The transverse-field Ising model on a triangular cupola, at Γ = 1

With Pauli matrices on 9 sites, H = C − Γ Σ Xᵢ and C = Σ J ZᵢZⱼ over 15 bonds:
J = 1 on 1–2, 1–6, 1–7, 2–3, 2–7, 3–4, 3–8, 4–5, 4–8, 5–6, 5–9, 6–9
J = −1 on 7–8, 7–9, 8–9
Bound the lowest energy E₀.

Bounds are rounded outwards (lower ones down, upper ones up), and the values g(b) are rounded down before they are summed. Errors come from the printed bounds.

C is least, −9, in 4 configurations, such as {1,3,5} down, which frustrates 2–7, 4–8, 6–9. So −9 − 9×1 = −18 ≤ E₀ ≤ −9. Give each site half of its bonds' energy, of size at most ½Σ|J|. Xᵢ anticommutes with that, so E₀ ≥ −6×√(1² + 1.5²) − 3×√(1² + 2²) ≥ −17.525. That ignores frustration. Sharing out only 0.45C, and bounding the rest by C's minimum, E₀ ≥ −0.55×9 − 6×√(1² + 0.675²) − 3×√(1² + 0.9²) ≥ −16.226.

No off-diagonal element is positive, so E₀ ≥ min Hψ/ψ over configurations, for any ψ > 0 (Barta). Take ψ = r^(C/2) with r = 0.677. If flipping site i raises C by 2bᵢ, then Hψ/ψ = Σ g(bᵢ) with g(b) = −b/2 − 0.677ᵇ, which is at least −2.211 at b = 4, −1.811 at 3, −1.459 at 2, −1.177 at 1, −1 at 0, −0.978 at −1, −1.182 at −2, −1.723 at −3, −2.761 at −4. The worst configuration at each value of C:
C | configurations | down spins of the worst | Hψ/ψ
−9 | 4 | {1,3,5} | 3g(3) + 3g(2) + 3g(1) ≥ −13.341
−7 | 18 | {1,2,3,5} | g(4) + g(3) + 2g(2) + 4g(1) + g(−1) ≥ −12.626
−5 | 60 | {1…5} | 2g(4) + g(2) + 3g(1) + 3g(−1) ≥ −12.346
−3 | 92 | {1…6} | 3g(4) + 6g(−1) ≥ −12.501
−1 | 84 | {1,2,3} | g(4) + g(2) + 2g(1) + g(0) + 3g(−1) + g(−3) ≥ −11.681
1 | 96 | {1,2,3,5,7} | g(3) + 3g(1) + 2g(0) + g(−1) + g(−3) + g(−4) ≥ −12.804
3 | 84 | {1,2,3,4,6,7} | g(2) + 3g(1) + g(0) + g(−1) + 2g(−3) + g(−4) ≥ −13.175
5 | 36 | {1…7} | 2g(2) + 4g(−1) + 2g(−3) + g(−4) ≥ −13.037
7 | 24 | {1,2,3,7} | g(1) + g(0) + 3g(−1) + g(−2) + 2g(−3) + g(−4) ≥ −12.5
9 | 14 | {} | 3g(0) + 6g(−3) ≥ −13.338
So Barta's bound is E₀ ≥ −13.341.

The eigenvector certifies −12.14398 ≤ E₀ ≤ −12.14397. It has mean X ≈ 0.70, and weight ≈ 0.27 on the 4 minima of C. Optimized Barta and Rayleigh bounds, with sizes counted after symmetry, and errors from that upper end relative to the 3.14397 that it gains below −9:
  log ψ ∝ C (1 parameter): −13.337 (38%) and −11.978 (5.3%)
  a weight per bond (4 parameters): −13.018 (28%) and −12.030 (3.6%)
  + ZᵢZⱼ at distance 2 (7 parameters): −12.405 (8.3%) and −12.131 (0.41%)
  + all ZᵢZⱼ (8 parameters): −12.351 (6.6%) and −12.1372 (0.22%)
  + any function of each bᵢ (11 parameters): −12.252 (3.4%) and −12.1412 (0.088%)
Minimizing ⟨H⟩ subject only to ⟨O†O⟩ ≥ 0 needs no enumeration. It gives −12.646 (16%; 26 moments) with O spanned by 1 and single Paulis, −12.644 (16%; 59 moments) with bond ZZ too and −12.179 (1.1%; 374 moments, 0.3 s) with all bond strings.

The two simple lower bounds at other fields, each retuned, with wC shared out among the sites and the rest bounded by C's minimum:
Γ | w | anticommutation ≥ | r | Barta ≥ | E₀ ≤
0.25 | 0.1 | −10.81 | 0.453 | −9.57 | −9.17
3 | 1 | −30.95 | 0.8543 | −28.87 | −28.16
10 | 1 | −91.27 | 0.9515 | −90.66 | −90.36